Searching for the best lower bound from a fixed number of operators: 5 electrons in 5 orbitals of the radical [SH][Ca] with its Ca–S–H angle at 135°

The radical CaHS (SMILES [SH][Ca]), with its Ca–S–H angle set to 135°. Bond lengths in Å: S–Ca 2.56; S–H 1.33. We keep 5 electrons in 5 localized ROHF/def2-SVP orbitals of the doublet, and freeze the other 32. Filled in the mean field: 1 = σ(S–H), 2 = σ(S–Ca). Half filled: 3 = s(Ca). Empty: 4 = σ*(S–Ca), 5 = σ*(S–H).

Let a_p and b_p remove an up and a down electron from orbital p, and E_pq = a_p†a_q + b_p†b_q. Then H = Σ h_pq E_pq + ½ Σ (pq|rs) (E_pq E_rs − δ_qr E_ps) is defined by these rounded integrals, with h_pq = h_qp and (pq|rs) = (qp|rs) = (rs|pq). Any others are set to zero. That can drop small repulsion integrals, apart from their mean field, which we add to h. With that and the rounding, this H is only a model of the active space. Energies are in millihartree.
h11 = −2097, h22 = −2071, h33 = −793, h44 = −904, h55 = −1356, h12 = −204, h13 = −8, h14 = −27, h15 = −108, h23 = 72, h24 = −145, h25 = −58, h34 = 129, h35 = 25, h45 = −39
(11|11) = 626, (11|22) = 353, (11|33) = 125, (11|44) = 205, (11|55) = 555, (22|22) = 553, (22|33) = 166, (22|44) = 276, (22|55) = 368, (33|33) = 242, (33|44) = 198, (33|55) = 128, (44|44) = 228, (44|55) = 210, (55|55) = 549
(12|12) = 18, (15|15) = 132, (23|23) = 4, (24|24) = 29, (25|25) = 37, (34|34) = 29, (45|45) = 4
(11|12) = 32, (11|13) = 12, (11|14) = 8, (11|15) = −41, (11|23) = −22, (11|24) = 41, (11|25) = 53, (11|34) = −28, (11|35) = −15, (11|45) = −5, (22|12) = 7, (22|14) = 8, (22|15) = 79, (22|23) = −34, (22|24) = 70, (22|25) = −27, (22|34) = −41, (22|45) = −6, (33|13) = −4, (33|14) = 4, (33|15) = 12, (33|23) = 6, (33|24) = −4, (33|25) = −8, (33|34) = 27, (33|35) = 4, (44|14) = 5, (44|15) = 26, (44|23) = −5, (44|24) = 8, (44|25) = −12, (44|34) = −8, (55|12) = 16, (55|13) = 11, (55|14) = 8, (55|15) = −59, (55|23) = −22, (55|24) = 44, (55|25) = 34, (55|34) = −29, (55|35) = −14, (55|45) = −9
(12|15) = 14, (12|25) = 21, (12|45) = 4, (13|15) = −6, (15|23) = −6, (15|24) = 18, (15|25) = −13, (15|34) = −6, (15|35) = 6, (15|45) = 6, (23|24) = −9, (23|34) = 4, (25|35) = −4, (25|45) = 6

E₀ is the lowest energy of this finite-basis H for 5 electrons with total spin 1/2. ⟨H⟩ is linear in the moments γ_pq = ⟨E_pq⟩ and Γ(pq|rs) = ⟨E_pq E_rs⟩ − δ_qr γ_ps, the spin-free one- and two-electron reduced density matrices (RDMs). As H is real, we can take the state to be real, with γ_pq = γ_qp and Γ(pq|rs) = Γ(rs|pq) = Γ(qp|sr). Minimizing ⟨H⟩ over all values of the moments that meet a chosen set of necessary conditions is a semidefinite program, and gives a lower bound (the variational 2-RDM method, or bootstrap).

Our operators are the excitations E_pq, the triplet excitations M_pq = √6 b_p†a_q, the singlet pairs S_pq = b_q a_p + b_p a_q, the triplet pairs T_pq = √6 a_q a_p, the hole pairs S† and T†, and c_p = √2 a_p and c†. The square roots only clear fractions. Averaging a state over all directions of its spin leaves γ and Γ unchanged, so we always do so, for trial states too. Then γ and Γ determine the averages of our operators' products. Normal ordering gives
⟨E_pq†E_rs⟩ = δ_pr γ_qs + Γ(qp|rs)
⟨M_pq†M_rs⟩ = 3δ_pr γ_qs − Γ(qp|rs) − 2Γ(qs|rp)
⟨S_pq†S_rs⟩ = Γ(pr|qs) + Γ(ps|qr)
⟨T_pq†T_rs⟩ = Γ(pr|qs) − Γ(ps|qr)
For holes, add 2δ_pq w_rs + 2δ_rs w_pq − δ_ps w_rq − δ_rq w_ps to each Γ(pq|rs), where w = δ − γ.

The N-representability conditions that we impose are:
- Sum rules, two for the number of electrons and one for the total spin: Σ γ_pp = 5, Σ_r Γ(pq|rr) = 4γ_pq and Σ Γ(pq|qp) = −4.
- Box bounds: 0 ≤ γ_pp ≤ 2, 0 ≤ Γ(pp|qq) ≤ 4, and any other γ is within ±1 and Γ within ±2.
- ⟨A†A⟩ ≥ 0 for each single operator A above.
- The square O†O has ⟨O†O⟩ ≥ 0 for every real combination O of the operators in a chosen basis, so that their moment matrix ⟨A†B⟩ is positive semidefinite. It has a block for each type of operator, and the constant 1 counts as type E. Complete blocks give the P (S, T), Q (S†, T†) and G (E, M) conditions.

This H is small enough to diagonalize, so we do that first. To make a trial state, we take the main kets of the exact lowest state, and optimize and round their amplitudes. This trial state, which we don't normalize, gives an upper bound. In its kets, pq creates the singlet pair a_p†b_q† + a_q†b_p†, pp creates a_p†b_p†, and a lone p creates a_p†.
ψ = 200|11 22 3⟩ − 19|22 55 3⟩ − 4|11 44 3⟩ − 4|11 55 3⟩ − 4|12 55 3⟩ − 2|15 24 3⟩ − |11 33 4⟩ + |11 34 2⟩ + |15 22 4⟩ + |22 55 1⟩
Its energy is U ≈ −6011.284, and its correlation energy, counted from its first ket, is 15.3. The orbitals hold 1.98, 2.00, 1.00, 0.00 and 0.02 electrons. By the gap we mean U minus the lower bound, and by a gain or loss a rise or fall of the lower bound. We also solve with complete blocks beforehand, and use that bound and E₀ to judge our progress and decide when to stop.

We start with the operators that come nearest to annihilating ψ, those whose ⟨A†A⟩ in ψ is under 0.5 times its average over all states with this number and spin:
Block E: all but the constant, E11, E22, E31, E32, E33, E41, E42, E43, E51, E52 and E53
Block M: all but M31, M32, M33, M41, M42, M43, M51, M52 and M53
Block S: all but S11, S12, S13, S22 and S23
Block S†: all but S34†, S35†, S44†, S45† and S55†
Block T: all but T12, T13 and T23
Block T†: all but T34†, T35† and T45†
Block c: c4, c5
Block c†: c1†, c2†
The bound is then −6692.

We may add 10 operators, and want the smallest gap. We first choose them greedily. At each step we look for single operators or small groups that would rule out the current minimizer, and shortlist them, mainly by cheap estimates that use ψ. We try each candidate by solving again, and keep the one that raises the bound most per operator. Those that we show or work through are picked afterwards: the winner, and a sample that favours large gains and violations. Choices are made before rounding, and ties or very near ties are broken arbitrarily. Gains, losses and computed bounds follow from the rounded gaps, so a very small gain or loss shows as zero. Moments, matrix entries, weights and other diagnostics are each rounded from unrounded values, so they can disagree in the last digits, or show as zero when small. Numbers are computed in floating point unless they are called proved. Proved bounds are rounded outwards, and the windows between them come from the printed numbers, as do percentages. By the minimizer we mean the optimal moments, taken near their analytic centre if they aren't unique.

The dual solution is a certificate: it writes ⟨H⟩ as the bound plus nonnegative terms, such as weighted squares. A term's slack is its value in ψ, so the slacks add up to the gap and show where the bound, or ψ, falls short. In a tight certificate, an operator's square can therefore have a large weight only if the operator nearly annihilates ψ. A certificate's split into squares isn't unique, so squares that we quote in different places can come from different splits.

Step 1. The gap is 681. We try 42 candidates, and show 12.
Terms with most slack, taking at most one from each block: 132(2 + Γ(15|15)) has 239; 37(2 + Γ(25|25)) has 73; 36(2 + Γ(15|24)) has 71.
(a) The minimizer has Γ(15|25) = 2 (0.04 in ψ; coefficient −26 in ⟨H⟩, counting every term with this moment) and Γ(25|25) = −2 (−0.04 in ψ; coefficient 37 in ⟨H⟩). For A = M15, B = M25 and C = M52,
⟨A†A⟩ = 3γ55 − 2Γ(11|55) − Γ(15|51) = 0
⟨A†B⟩ = −2Γ(12|55) − Γ(15|52) = 0, ⟨B†B⟩ = 3γ55 − 2Γ(22|55) − Γ(25|52) = 0
⟨A†C⟩ = −3Γ(15|25) = −6, ⟨B†C⟩ = −3Γ(25|25) = 6, ⟨C†C⟩ = 3γ22 − 2Γ(22|55) − Γ(25|52) = 6
So O = A − B + C has ⟨O†O⟩ = −18, against 5.5 in ψ.
Adding M52 would constrain Γ(25|25), Γ(15|24), Γ(15|25), Γ(15|23) and 4 more, whose box-bound terms have slack 73 + 71 + 51 + 24 + 21 = 240. It gains 193.
(b) The minimizer has γ14 = −1 (0.00 in ψ; coefficient −54 in ⟨H⟩) and γ25 = 1 (0.00 in ψ; coefficient −116 in ⟨H⟩). For A = T15†, B = T24† and C = T45†,
⟨A†A⟩ = 6 − 3γ11 − 3γ55 + Γ(11|55) − Γ(15|51) = 0
⟨A†B⟩ = Γ(12|54) − Γ(14|52) = 0, ⟨B†B⟩ = 6 − 3γ22 − 3γ44 + Γ(22|44) − Γ(24|42) = 0
⟨A†C⟩ = −3γ14 + Γ(14|55) − Γ(15|54) = 3, ⟨B†C⟩ = 3γ25 + Γ(24|45) − Γ(25|44) = 3, ⟨C†C⟩ = 6 − 3γ44 − 3γ55 + Γ(44|55) − Γ(45|54) = 6
So O = A + B − 0.7C has ⟨O†O⟩ = −5.5, against 2.9 in ψ.
Adding T45† would constrain Γ(15|24), Γ(15|34), γ24, γ25 and γ14, whose box-bound terms have slack 71 + 24 + 3 + 1 + 1 = 100. It gains 10.
(c) The minimizer has Γ(13|15) = 2 (0.00 in ψ; coefficient −12 in ⟨H⟩), Γ(11|11) = 2, Γ(33|55) = 0 and Γ(35|53) = 0. For O = S35 − 0.6 S11,
⟨O†O⟩ = [Γ(33|55) + Γ(35|53)] + 0.72Γ(11|11) − 2.4Γ(13|15) = 0.00 + 1.44 − 4.80 = −3.36, against 1.4 in ψ.
Adding S11 would constrain Γ(15|15) and Γ(13|15), whose box-bound terms have slack 239 + 24 = 263. It gains 273.
Gains from other candidates: E33 → 12; E41 → 8; E42 → 172; E51 → 460; E53 → 42; M51 → 348; S55† → 412; T13 → 2; c5† → 2.
We keep E51, which moves an electron from σ(S–H) to σ*(S–H). To see why E15 and E51 go together, note that E15|22 55 3⟩ = E51|11 22 3⟩. These kets have amplitudes −19 and 200 in ψ, so they cancel in E15 + 0.095 E51. Its square averages to 0.0017 in ψ, against 0.020 for E15 alone. The new certificate has E51 in the square of E15 + 0.27 E24 + 0.21 E51 − 0.2 E25 + …, with weight 308, and its cross terms with E51 supply all of the coefficient 132 of Γ(15|15) in ⟨H⟩.

In tables, O combines the new operators, and perhaps some already in the basis, so that its square has a negative average at the minimizer.

Step 2. The gap is 221.0. We try 40 candidates, and show 8.
Slack in each block or other part of the certificate, leaving out any that rounds to zero: box bounds 205, E 9, M 2, S 2, S† 3.
Terms with most slack: 37(2 + Γ(25|25)) has 73; 29(2 + Γ(24|24)) has 57; 18(2 − Γ(23|24)) has 36.
The off-diagonal moments that lower the minimizer's energy most, relative to ψ, are Γ(11|24) = −2 (−0.01 in ψ; coefficient 82 in ⟨H⟩), Γ(22|24) = −1.00 (0.00 in ψ; coefficient 140 in ⟨H⟩), Γ(25|25) = −2 (−0.04 in ψ; coefficient 37 in ⟨H⟩) and Γ(24|24) = −2 (−0.04 in ψ; coefficient 29 in ⟨H⟩).
The minimizer has Γ(25|25) = −2 (−0.04 in ψ; coefficient 37 in ⟨H⟩), γ22 = 1.99, γ55 = 0.04, Γ(22|55) = 0.07 and Γ(25|52) = −0.03. For O = M25 − 0.6 M52,
⟨O†O⟩ = [3γ55 − 2Γ(22|55) − Γ(25|52)] + 0.36[3γ22 − 2Γ(22|55) − Γ(25|52)] + 3.6Γ(25|25) = 0.01 + 2.11 − 7.20 = −5.08, against 2.0 in ψ.
Adding M52 would constrain Γ(25|25) and Γ(25|35), whose box-bound terms have slack 73 + 16 = 89. It gains 92.1.
Other candidates:
add | O | ⟨O†O⟩ | in ψ | gain
E42 | E24 + 0.6 E42 | −1.7 | 0.67 | 93.7
M42 | M23 − M24 + M42 | −18 | 5.7 | 94.9
M51 | M15 − 0.2 M51 | −0.13 | 0.068 | 5.7
S22 | S22 − S34 + S44 | −12 | 3.8 | 164.4
S34† | S22† − 0.9 S34† | −6.4 | 0.80 | 50.5
T12 | T14 + 0.4 T12 | −1.4 | 0.94 | 5.2
c2 | c4 + 0.4 c2 | −0.46 | 0.32 | 4.9
We keep S22, which takes a singlet pair from σ(S–Ca).

Steps 3 to 9, showing only what we keep:
step | gap | add | O | ⟨O†O⟩ | in ψ | gain
3 | 56.6 | S23 | S55 − 0.9 S23 | −6.3 | 0.85 | 32.9
4 | 23.65 | S55† | S11† + 0.2 S55† | −0.14 | 0.044 | 11.56
5 | 12.09 | S11 | S55 + 0.1 S11 | −0.047 | 0.0050 | 3.56
6 | 8.53 | E42 | E15 + E24 + 0.2 E42 + 0.2 E51 | −0.044 | 0.067 | 2.48
7 | 6.05 | E32 | E15 − 0.9 E34 + 0.2 E51 − 0.15 E32 | −0.014 | 0.042 | 1.04
8 | 5.01 | E11, E33 | E33 − 0.9 E24 − 0.5 E11 − 0.5 E55 | −0.041 | 0.0020 | 1.44
9 | 3.57 | S12 | S55 + 0.1 S11 − 0.06 S12 + 0.04 S22 | −0.0070 | 0.0027 | 0.56

With 10 operators added, the bound is −6014.29 and the gap is 3.01.

Later choices can make earlier ones redundant, so we next try swaps. We take out each of the added operators in turn, try up to 20 likely others in its place, and list the best of them. For up to seven rounds we make the best swap, unless it gains very little. After the first round, a table may show only the best swap and a random sample of the others.

Swap 1. The gap is 3.01.
take out | gap without it | put in | gap then
E11 | 4.50 | 1 | 3.05
E32 | 3.62 | E43 | 3.18
E33 | 4.49 | 1 | 3.34
E42 | 4.98 | S44† | 3.65
E51 | 32.8 | E43 | 9.01
S11 | 5.14 | E52 | 4.37
S12 | 3.57 | S44† | 3.04
S22 | 4.67 | S44† | 3.45
S23 | 3.29 | S44† | 2.843
S55† | 5.79 | 1 | 4.12
Without S23, the minimizer has γ23 = 0.017 (0.000 in ψ; coefficient 144 in ⟨H⟩) and Γ(22|22) = 1.987 (1.996 in ψ). For A = S22†, B = S23† and C = S44†,
⟨A†A⟩ = 4 − 4γ22 + 2Γ(22|22) = 0.005
⟨A†B⟩ = −2γ23 + 2Γ(22|23) = −0.002, ⟨B†B⟩ = 2 − γ22 − γ33 + Γ(22|33) + Γ(23|32) = 0.006
⟨A†C⟩ = 2Γ(24|24) = −0.19, ⟨B†C⟩ = 2Γ(24|34) = −0.13, ⟨C†C⟩ = 4 − 4γ44 + 2Γ(44|44) = 3.98
So O = A + 0.7B + 0.07C has ⟨O†O⟩ = −0.015, against 0.012 in ψ.
We swap S23 for S44†.

Swap 2. The gap is 2.843.
Terms with most slack: the square of E24 + 0.67 E15 − 0.57 E34 − 0.22 E33 + … with weight 103 has 0.7; the square of S15 − 0.73 S55 + 0.33 S35 − 0.33 S25 + … with weight 71 has 0.28.
take out | gap without it | put in | gap then
E33 | 4.21 | 1 | 3.10
E42 | 4.04 | S23 | 3.65
E51 | 33.0 | E43 | 9.14
S12 | 3.16 | E52 | 2.791
S22 | 3.61 | E43 | 3.12
Without S12, the minimizer has Γ(15|24) = −0.057 (−0.040 in ψ; coefficient 36 in ⟨H⟩) and Γ(15|25) = 0.057 (0.040 in ψ; coefficient −26 in ⟨H⟩). For A = E15, B = E51, C = E42 and D = E52,
⟨A†A⟩ = γ55 + Γ(15|51) = 0.0206
⟨A†B⟩ = Γ(15|15) = −0.1925, ⟨B†B⟩ = γ11 + Γ(15|51) = 1.98
⟨A†C⟩ = Γ(15|24) = −0.057, ⟨B†C⟩ = Γ(15|42) = 0.01, ⟨C†C⟩ = γ22 + Γ(24|42) = 1.99
⟨A†D⟩ = Γ(15|25) = 0.057, ⟨B†D⟩ = γ12 + Γ(15|52) = 0.00, ⟨C†D⟩ = Γ(24|52) = 0.00, ⟨D†D⟩ = γ22 + Γ(25|52) = 1.97
So O = A + 0.1B + 0.03C − 0.03D has ⟨O†O⟩ = −0.0013, against 0.00063 in ψ.
We swap S12 for E52.

Swap 3. The gap is 2.791.
take out | gap without it | put in | gap then
E11 | 4.27 | 1 | 2.873
E32 | 19.40 | S34† | 3.24
E33 | 4.20 | 1 | 3.06
E42 | 4.20 | S12 | 3.85
E51 | 33.1 | E43 | 9.03
E52 | 3.16 | E43 | 2.798
S11 | 3.94 | M51 | 3.25
S22 | 3.32 | E43 | 2.866
S44† | 3.36 | E43 | 2.879
S55† | 5.91 | 1 | 4.54
These swaps would gain very little, if anything, so we stop.

A greedy search favours the blocks that it has already opened. So for each block that lacks more than 5 operators at the start, we also try filling it first, and using the others only once it stops gaining. In both stages we undo any last steps that gain little per operator. These are the operators picked, with the gap after each:
Block E first: E51 → 221.0; E42 → 127.3; E52 → 43.9; E32 → 26.43; E33 → 24.12; E11 → 17.69; the constant → 16.50; E53 → 16.06; E43 → 15.63; E31 → 15.16.
Block M first: M51 → 333; M52 → 158.2; M42 → 68.1; M41 → 45.9; M33 → 28.66; M53 → 26.42; M31 → 24.23; M32 → 22.09; M43 → 20.15; E51 → 13.71.
We also try a beam search, with a tighter shortlist. It extends each basis by only its most promising candidates, and keeps the best four such bases of each size, counting those with equal gaps as one. It ends with the same operators as the greedy search.

We can also work downwards, by completing blocks and then repeatedly dropping the new operators that the certificate needs least, until few enough are left:
blocks completed | new operators | gap with them all | left after pruning | gap
all | 43 | 0.871 | 1, E11, E32, E42, E51, E52, S11, S22, S44†, S55† | 3.06
We also try completing block E, but even that doesn't beat the greedy choice, so we don't prune it.

The best choice that we kept is E11, E32, E33, E42, E51, E52, S11, S22, S44† and S55†, with a gap of 2.791 against the greedy 3.01. It has 8 operators in common with the greedy choice.

Completing every block, which gives all of P, Q and G, would leave a gap of 0.871. Adding the T1 and T2 conditions as well, ⟨O†O + OO†⟩ ≥ 0 for every cubic O, would leave 0.253.

The sum-of-squares certificate for the conditions that we chose, rounded to rational numbers and verified in exact arithmetic, proves E₀ ≥ −6014.075. These are some of its main squares:
weight | operator | slack
267 | E15 + 0.17 E24 − 0.14 E33 + 0.12 E54 + … | 0.15
128 | E24 − 0.3 E34 + 0.24 E14 − 0.19 E33 + … | 0.33
117 | S22† + 0.16 S24† + 0.11 S11† + 0.1 S15† + … | 0.17
95 | S11† − 0.52 S15† + 0.23 S13† − 0.11 S23† + … | 0.12
86 | E33 − 0.5 E11 − 0.49 E55 + 0.44 E44 + … | 0.11
82 | S55 − 0.66 S15 − 0.24 S35 − 0.18 S14 + … | 0.41
Since E15 puts an electron into the nearly full σ(S–H), it nearly annihilates ψ, and its square averages to only 0.020 there.
Since E24 takes an electron from the nearly empty σ*(S–Ca), it nearly annihilates ψ, and its square averages to only 0.0016 there.
The sum E11 + E55 counts the electrons in σ(S–H) and σ*(S–H) together, and that number fluctuates much less than its parts: its variance is 0.0024 in ψ, against 0.037 for E11 alone.

With the trial state, we have proved −6014.075 ≤ E₀ ≤ −6011.283, a window of 2.792, or 18% of ψ's correlation energy. Our earlier diagonalization gave E₀ ≈ −6011.520, so the lower bound is off by 2.555 and the upper by 0.237.